Three-index conditions on a few orbitals: PCl₂⁻ with P–Cl at 3.2 Å, (12e, 8o)

The model geometry is C2v, with these bond lengths in Å: each P–Cl 2.18. Angle: Cl1–P–Cl2 100°. From there P–Cl1 and P–Cl2 are set to 3.2 Å, the pieces moving rigidly. H is the Coulomb Hamiltonian of 12 electrons in the 8 natural orbitals of a ¹A₁ CASSCF/def2-SVP solution, with 19 inner orbitals (8 a₁, 2 a₂, 3 b₁, 6 b₂) kept full. This finite model is defined by its integrals in double precision, and its lower bounds say nothing about the continuum.

Orbitals (C2v labels; main atomic weights):
1 (a₁), 2 (b₂): nonbonding; Cl 3p 98%
3 (a₁): P 3s
4 (b₁): P 3pπ
5 (b₂): σ(P–Cl); Cl 3p 76%, P 3p 24%
6 (a₁): σ(P–Cl); Cl 3p 73%, P 3p 24%
7 (a₁): σ*(P–Cl); P 3p 73%, Cl 3p 24%
8 (b₂): σ*(P–Cl); P 3p 75%, Cl 3p 24%

The determinant Φ with occupations |22222200⟩ lies at −1259.2257 hartree. E is H's lowest singlet eigenvalue, in millihartree (mEh) from there, and −E will be called the correlation energy. On which orbitals must T1 and T2′ be imposed to mend the DQG lower bound?

Energy bounds are rounded outwards (lower ones down, upper ones up). The gaps and percentages that follow come from the printed numbers.

⟨H⟩ is linear in the one- and two-electron density matrices (the moments), so its minimum under conditions that every state obeys is a lower bound, here certified in interval arithmetic. The minimizing moments are called the optimum. With annihilators a, occupations n = a†a and their total N, ⟨B†B⟩ ≥ 0 for any linear combination B of monomials aa (D), a†a† (Q) or a†a (G). For aaa (T1) or a†aa (T2), the three-electron terms cancel in ⟨B†B + BB†⟩ ≥ 0. T2′ is ⟨B†B + CC†⟩ ≥ 0, where C is of type a†aa and B adds single annihilators to it. The moments are spin-invariant, and obey the sum rules ⟨X(N − 12)⟩ = ⟨XS_z⟩ = 0 for X = 1 or a†a.

Full CI (120 ¹A₁ functions) gives a state Ψ with the leading weights |22222200⟩ 0.870, |22221111⟩ 0.051, |22222020⟩ 0.025, |22220202⟩ 0.020, |22222002⟩ 0.0070, |22220220⟩ 0.0051 and occupations 1.998, 1.998, 1.988, 1.986, 1.888, 1.874, 0.138, 0.131. Ψ proves E ≤ −68.1470 and is numerically exact, so a lower bound's gap to that is its own slack. DQG gives E ≥ −72.49 in 0.1 s, a gap of 4.343 mEh, or 6.4% of the correlation energy.

Restricted to k orbitals, T1 and T2′ are matrices with one row for each operator, or k(2k² − k + 1) spin-adapted rows. The DQG optimum, with (uncertified) occupations 1.997, 1.997, 1.983, 1.970, 1.874, 1.861, 0.163, 0.154, violates them by over 10⁻⁵ on 6 of the 28 pairs, 33 of the 56 triples and 63 of the 70 quadruples of orbitals. An eigenvalue is the least value of a condition's mean square over B with coefficients of norm 1. Each line below adds the conditions on one of the most violated sets to DQG, or on all sets of a size at once, as separate matrices.
orbitals | rows | lowest eigenvalue | E ≥ | DQG gap closed
{3,5} | 14 | −0.0013 | −72.46 | 0.7%
{3,6} | 14 | −0.00098 | −72.42 | 1.6%
{4,6,7} | 48 | −0.0088 | −72.42 | 1.6%
{5,7,8} | 48 | −0.0068 | −72.46 | 0.7%
{6,7,8} | 48 | −0.0055 | −72.47 | 0.5%
{5,6,7,8} | 116 | −0.018 | −72.17 | 7.4%
{1,4,6,7} | 116 | −0.0093 | −72.41 | 1.8%
{3,4,6,7} | 116 | −0.0093 | −72.18 | 7.1%
{3,5,7,8} | 116 | −0.0090 | −72.13 | 8.3%
all pairs | 392 | – | −72.41 | 1.8%
all triples | 2688 | – | −71.93 | 13%
all quadruples | 8120 | – | −71.21 | 29%

Now grow the best of those quadruples, 3 [P 3s], 5 [σ(P–Cl)] and 7, 8 [σ*(P–Cl)], by adding each time the orbital that exposes the lowest eigenvalue. The DQG optimum violates T2′ on the set. Take B₁ = a†₈↓a₇↑a₅↑ and B₂ = a†₇↓a₈↑a₅↑ (braces are anticommutators).
rounded mean of | Ψ | DQG
{B₁†, B₁} = n₅↑n₇↑(1−n₈↓) + (1−n₅↑)(1−n₇↑)n₈↓ = n₈↓ + n₅↑n₇↑ − n₅↑n₈↓ − n₇↑n₈↓ | 0.053 | 0.063
{B₂†, B₂} = n₅↑(1−n₇↓)n₈↑ + (1−n₅↑)n₇↓(1−n₈↑) | 0.019 | 0.003
{B₁†, B₂} = −[n₅↑ + (1−n₅↑)]a†₇↑a†₇↓a₈↓a₈↑ = −a†₇↑a†₇↓a₈↓a₈↑ | −0.029 | −0.024
In the last column the cross term's size exceeds the Cauchy–Schwarz limit √(0.063×0.003) = 0.014. For B = B₁ + 2B₂, ⟨B†B + BB†⟩ = 0.063 + 4×0.003 − 4×0.024 = −0.021, against 0.013 in Ψ. With 116 rows on {3,5,7,8} (0.2 s), E ≥ −72.13: 8.3% of the DQG gap is closed.

Adding orbital 1, 2, 4 or 6 would expose an eigenvalue of −0.0014, −0.0012, −0.0025 or −0.017, so 6 [σ(P–Cl)] is next. The previous optimum violates T1 on the enlarged set. Take B₁ = a₆↑a₅↓a₅↑, B₂ = a₈↓a₈↑a₆↑, B₃ = a₈↓a₇↑a₅↑ and B₄ = a₈↓a₆↑a₅↑.
rounded mean of | Ψ | optimum
{B₁†, B₁} = n₅↑n₅↓n₆↑ + (1−n₅↑)(1−n₅↓)(1−n₆↑) = 1 − n₅↑ − n₅↓ − n₆↑ + n₅↑n₅↓ + n₅↑n₆↑ + n₅↓n₆↑ | 0.88371 | 0.87325
{B₂†, B₂} = n₆↑n₈↑n₈↓ + (1−n₆↑)(1−n₈↑)(1−n₈↓) | 0.05261 | 0.07330
{B₃†, B₃} = n₅↑n₇↑n₈↓ + (1−n₅↑)(1−n₇↑)(1−n₈↓) | 0.03307 | 0.03625
{B₄†, B₄} = n₅↑n₆↑n₈↓ + (1−n₅↑)(1−n₆↑)(1−n₈↓) | 0.00924 | 0.00822
{B₁†, B₂} = [n₆↑ + (1−n₆↑)]a†₅↑a†₅↓a₈↓a₈↑ = a†₅↑a†₅↓a₈↓a₈↑ | −0.13808 | −0.16348
{B₁†, B₃} = [n₅↑ + (1−n₅↑)]a†₅↓a†₆↑a₈↓a₇↑ = a†₅↓a†₆↑a₈↓a₇↑ | −0.11824 | −0.11568
{B₁†, B₄} = −[n₅↑n₆↑ − (1−n₅↑)(1−n₆↑)]a†₅↓a₈↓ = (1 − n₅↑ − n₆↑)a†₅↓a₈↓ | −0.01124 | −0.01745
{B₂†, B₃} = [n₈↓ + (1−n₈↓)]a†₆↑a†₈↑a₇↑a₅↑ = a†₆↑a†₈↑a₇↑a₅↑ | 0.03813 | 0.04370
{B₂†, B₄} = −[n₆↑n₈↓ − (1−n₆↑)(1−n₈↓)]a†₈↑a₅↑ = (1 − n₆↑ − n₈↓)a†₈↑a₅↑ | −0.00163 | −0.00080
{B₃†, B₄} = [n₅↑n₈↓ − (1−n₅↑)(1−n₈↓)]a†₇↑a₆↑ = −(1 − n₅↑ − n₈↓)a†₇↑a₆↑ | −0.00141 | −0.00840
For B = B₁ − 4B₂ + 11B₃ + 12B₄, the last column gives ⟨B†B + BB†⟩ = 0.87325 + 16×0.07330 + 121×0.03625 + 144×0.00822 + 8×0.16348 − 22×0.11568 − 24×0.01745 − 88×0.04370 + 96×0.00080 − 264×0.00840 = −0.02634, against 1.71990 in Ψ.
The previous optimum violates T2′ on the enlarged set. Take B₁ = a†₈↓a₇↑a₅↑, B₂ = a†₈↓a₈↑a₆↑ and B₃ = a†₈↓a₈↑a₇↑.
rounded mean of | Ψ | optimum
{B₁†, B₁} = n₅↑n₇↑(1−n₈↓) + (1−n₅↑)(1−n₇↑)n₈↓ = n₈↓ + n₅↑n₇↑ − n₅↑n₈↓ − n₇↑n₈↓ | 0.0528 | 0.0673
{B₂†, B₂} = n₆↑n₈↑(1−n₈↓) + (1−n₆↑)(1−n₈↑)n₈↓ | 0.0326 | 0.0277
{B₃†, B₃} = n₇↑n₈↑(1−n₈↓) + (1−n₇↑)(1−n₈↑)n₈↓ | 0.0041 | 0.0018
{B₁†, B₂} = [(1−n₈↓) + n₈↓]a†₅↑a†₇↑a₈↑a₆↑ = a†₅↑a†₇↑a₈↑a₆↑ | 0.0381 | 0.0437
{B₁†, B₃} = −[n₇↑(1−n₈↓) − (1−n₇↑)n₈↓]a†₅↑a₈↑ = −(n₇↑ − n₈↓)a†₅↑a₈↑ | 0.0016 | −0.0004
{B₂†, B₃} = [n₈↑(1−n₈↓) − (1−n₈↑)n₈↓]a†₆↑a₇↑ = (n₈↑ − n₈↓)a†₆↑a₇↑ | 0.0015 | 0.0061
For B = B₁ − 2B₂ + 2B₃, the last column gives ⟨B†B + BB†⟩ = 0.0673 + 4×0.0277 + 4×0.0018 − 4×0.0437 − 4×0.0004 − 8×0.0061 = −0.0399, against 0.0416 in Ψ. With 230 rows on {3,5,6,7,8} (0.3 s), E ≥ −71.05: 33% of the DQG gap is closed.

Adding orbital 1, 2 or 4 would expose an eigenvalue of −0.0031, −0.0033 or −0.0098, so 4 [P 3pπ] is next. The previous optimum violates T2′ on the enlarged set. Take B₁ = a†₄↓a₇↑a₅↑, B₂ = a†₅↓a₆↑a₄↑ and B₃ = a†₄↓a₆↑a₅↑, with {B₁†, B₂} = 0.
rounded mean of | Ψ | optimum
{B₁†, B₁} = (1−n₄↓)n₅↑n₇↑ + n₄↓(1−n₅↑)(1−n₇↑) = n₄↓ − n₄↓n₅↑ − n₄↓n₇↑ + n₅↑n₇↑ | 0.0402 | 0.0486
{B₂†, B₂} = n₄↑(1−n₅↓)n₆↑ + (1−n₄↑)n₅↓(1−n₆↑) | 0.0285 | 0.0312
{B₃†, B₃} = (1−n₄↓)n₅↑n₆↑ + n₄↓(1−n₅↑)(1−n₆↑) | 0.0092 | 0.0115
{B₁†, B₃} = [(1−n₄↓)n₅↑ − n₄↓(1−n₅↑)]a†₇↑a₆↑ = −(n₄↓ − n₅↑)a†₇↑a₆↑ | −0.0068 | −0.0115
{B₂†, B₃} = −[n₆↑ + (1−n₆↑)]a†₄↑a†₄↓a₅↓a₅↑ = −a†₄↑a†₄↓a₅↓a₅↑ | −0.0117 | −0.0198
For B = B₁ + 2B₂ + 3B₃, the last column gives ⟨B†B + BB†⟩ = 0.0486 + 4×0.0312 + 9×0.0115 − 6×0.0115 − 12×0.0198 = −0.0297, against 0.0558 in Ψ. With 402 rows on {3,4,5,6,7,8} (0.4 s), E ≥ −69.836: 61% of the DQG gap is closed.

Adding orbital 1 or 2 would expose an eigenvalue of −0.0029 or −0.0035, so 2 [nonbonding] is next. The previous optimum violates T2′ on the enlarged set. Take B₁ = a†₄↓a₈↑a₄↑ and B₂ = a†₄↓a₄↑a₂↑.
rounded mean of | Ψ | optimum
{B₁†, B₁} = n₄↑(1−n₄↓)n₈↑ + (1−n₄↑)n₄↓(1−n₈↑) = n₄↓ − n₄↑n₄↓ + n₄↑n₈↑ − n₄↓n₈↑ | 0.00000 | 0.00077
{B₂†, B₂} = n₂↑n₄↑(1−n₄↓) + (1−n₂↑)(1−n₄↑)n₄↓ | 0.00000 | 0.00020
{B₁†, B₂} = −[n₄↑(1−n₄↓) − (1−n₄↑)n₄↓]a†₈↑a₂↑ = −(n₄↑ − n₄↓)a†₈↑a₂↑ | 0.00000 | 0.00053
In the last column the cross term's size exceeds the Cauchy–Schwarz limit √(0.00077×0.00020) = 0.00039. For B = B₁ − 2B₂, ⟨B†B + BB†⟩ = 0.00077 + 4×0.00020 − 4×0.00053 = −0.00055, against 0.00000 in Ψ. With 644 rows on {2,3,4,5,6,7,8} (1.2 s), E ≥ −69.184: 76% of the DQG gap is closed.

Orbital 1 [nonbonding] comes last. The previous optimum violates T2′ on the enlarged set. For B = a†₄↓a₄↑a₁↑, {B†, B} = n₁↑n₄↑(1−n₄↓) + (1−n₁↑)(1−n₄↑)n₄↓ = n₄↓ + n₁↑n₄↑ − n₁↑n₄↓ − n₄↑n₄↓ has the rounded mean 0.0000 in Ψ, but −0.0003 in that optimum. With 968 rows on {1,2,3,4,5,6,7,8} (2.3 s), E ≥ −68.2268: 98% of the DQG gap is closed, and 0.0798 mEh (0.12% of the correlation energy) is left.

Leaving one orbital out loses part of the full gain, from DQG to T1 and T2′ on all orbitals:
orbital | occupation in Ψ | E ≥ | share of the full gain lost
1 [nonbonding] | 1.998 | −69.184 | 22%
2 [nonbonding] | 1.998 | −69.143 | 21%
3 [P 3s] | 1.988 | −71.20 | 70%
4 [P 3pπ] | 1.986 | −69.693 | 34%
5 [σ(P–Cl)] | 1.888 | −71.54 | 78%
6 [σ(P–Cl)] | 1.874 | −71.73 | 82%
7 [σ*(P–Cl)] | 0.138 | −71.39 | 74%
8 [σ*(P–Cl)] | 0.131 | −71.35 | 73%

So 6 of the 8 orbitals, with 42% of the rows, bring 62% of what all 8 gain.